Temple's bound for Li₄H₂¹³⁺ as a piece of the body-centred cubic lattice

Nuclei 1–6, of charges 3, 3, 1, 3, 1, 3, are fixed at (0,0,0), (0,2,0), (1,1,1), (1,3,1), (2,2,0) and (3,3,1), in units of 0.8/√3. An electron in ℝ³, at distances r₁, …, r₆ from them, has H = −½Δ − 3/r₁ − 3/r₂ − 1/r₃ − 3/r₄ − 1/r₅ − 3/r₆ in atomic units. We enclose its ground energy E from a trial function's mean ⟨H⟩ and variance σ².

Bounds are rounded outwards (lower ones down, upper ones up), and gaps come from the printed numbers. Each basis's ⟨H⟩ and Eckart's numerator are rounded up, and ρ and Eckart's denominator down.

The point group C₂ makes the sites within {1,6}, {2,4} and {3,5} equivalent. The distances, which the sums use unrounded, are
site | to 1 | to 2 | to 3 | to 4 | to 5 | to 6 | others' charge/distance, summed | ⟨H⟩ in its 1s orbital
1 | 0 | 0.924 | 0.8 | 1.53 | 1.31 | 2.01 | 8.71 | −13.1
2 | 0.924 | 0 | 0.8 | 0.8 | 0.924 | 1.53 | 11.3 | −15.6
3 | 0.8 | 0.8 | 0 | 0.924 | 0.8 | 1.31 | 14.3 | −10.2

The ground state has no node, so the group leaves it unchanged, and all trial functions below are invariant too. If ρ is at most the next level of that symmetry, then ⟨(H−E)(H−ρ)⟩ ≥ 0, so E ≥ ⟨H⟩ − σ²/(ρ − ⟨H⟩) once ⟨H⟩ < ρ. Birman–Schwinger with N Sturmian shells on each of the 6 sites and a bounded tail certifies these floors under the first three such levels:
N | lowest | second | third | time
2 | −22.9 | −22.2 | −16.0 | 20 ms
4 | −17.8 | −14.7 | −11.9 | 20 ms
6 | −17.3 | −13.5 | −11.3 | 70 ms
8 | −17.2 | −13.2 | −11.1 | 0.4 s
10 | −17.11 | −13.07 | −11.05 | 1.6 s
So take ρ = −13.1.

As a first trial function u, add up
2e^(−4rᵢ²) + 2e^(−25rᵢ²) for i = 1,6;
10e^(−4rᵢ²) + 7e^(−25rᵢ²) for i = 2,4;
3e^(−4rᵢ²) for i = 3,5.
With T = −½Δ and V = T − H, normalized u has ⟨T⟩ = 4.86, ⟨V⟩ = 21.65, ‖Tu‖² = 79.5, 2⟨Tu,Vu⟩ = 316.6 and ⟨V²⟩ = 545.1. So ⟨H⟩ is in [−16.80, −16.79] and σ² = ‖Hu‖² − ⟨H⟩² ≈ 79.5 − 316.6 + 545.1 − 281.9, from unrounded integrals, is at most 26.1, which gives E ≥ −16.80 − 26.1/3.69 ≥ −23.9.

Now give each site Gaussians with exponents 0.2×2.5ʲ, j = 0–31 for s, 1–10 for p, 1–6 for d and 2–4 for f, and keep their combinations of that symmetry; the interval integrals take 8.1 s. Temple uses the Ritz vector, and Lehmann's bound is Temple's maximized over the basis, which grows in j or in angular momentum, whichever gives the smaller σ². The split is the percentage of σ² within 0.04 of a site, from 0.04 to 0.4, and beyond 0.4 (uncertified).
basis | size | ⟨H⟩ | σ² ≤ | split | Temple | Lehmann | its gap/(−E)
s, j≤3 | 12 | −16.45 | 26.0 | 35/52/13 | −24.3 | −22.6 | 36%
s, j≤6 | 21 | −16.87 | 19.0 | 74/18/8 | −22.0 | −20.6 | 22%
s, j≤10 | 33 | −16.89 | 6.23 | 53/22/25 | −18.6 | −18.3 | 8.3%
sp, j≤10 | 123 | −17.067 | 3.25 | 94/4/2 | −17.89 | −17.75 | 4.0%
sp, j≤15 | 138 | −17.067 | 0.508 | 66/20/14 | −17.20 | −17.18 | 0.66%
sp, j≤20 | 153 | −17.0677 | 0.210 | 18/49/33 | −17.121 | −17.111 | 0.25%
spd, j≤20 | 243 | −17.0718 | 0.0482 | 70/18/12 | −17.084 | −17.083 | 0.066%
spd, j≤25 | 258 | −17.07187 | 0.0193 | 26/44/30 | −17.0768 | −17.0754 | 0.021%
spdf, j≤25 | 321 | −17.07204 | 0.00480 | 75/13/12 | −17.0733 | −17.0732 | 0.0068%
spdf, j≤31 | 339 | −17.072046 | 0.00164 | 26/39/35 | −17.07246 | −17.07235 | 0.0018%
In the last row Temple's bound is 0.00164/3.97 ≈ 0.00041 under ⟨H⟩, and beats the Sturmian floor −17.11.

Raising the top exponent from 1907 to 186265 divides σ² by 6.4 and lifts Temple's bound by 0.69, while the unrounded ⟨H⟩ moves by 6×10⁻⁵. A missing cusp costs variance in proportion to (charge × ψ)² at the site. The best ψ has |ψ| = 0.48 at {1,6}, |ψ| = 2.0 at {2,4} and |ψ| = 0.51 at {3,5}, which, counting every site, predicts shares of 5%, 94% and 1%; within 0.04 of the sites, the row sp, j≤10 has 5%, 94% and 1%.

Leaving out some of the 339 functions moves the two unrounded bounds as follows:
left out | ⟨H⟩ rises by | Lehmann falls by
j>10 | 6.1×10⁻⁵ | 0.64
exponents up to 0.5 | 9.8×10⁻⁷ | 7.3×10⁻⁶
p | 0.0052 | 0.065
d | 0.0028 | 0.021
f | 0.00018 | 0.0022
those on {1,6} | 0.021 | 0.015
those on {2,4} | 0.38 | 0.62
those on {3,5} | 0.0055 | 0.053

The second level's floor from N = 2, −22.2, is under E itself and can't serve as ρ. With ρ = −14.7 from N = 4, Temple's last gap would be 0.00069 in place of 0.00041. Ignoring symmetry, ρ couldn't exceed the first excited level, about −14.54 (uncertified), which would widen the gap at least 1.5-fold. Lehmann's method with two levels under ρ = −11.1 gives E ≥ −17.07225. Its floor for the second level of this symmetry, with the second Ritz value, puts that level in [−12.98303, −12.98258], which is [4.08901, 4.08967] above E. By Eckart's inequality, at most (⟨H⟩ − E)/(ρ − E) ≤ 0.00021/3.97 ≤ 5.3×10⁻⁵ of the last Ritz vector's squared norm lies outside the true state. Altogether −17.07225 ≤ E ≤ −17.072046.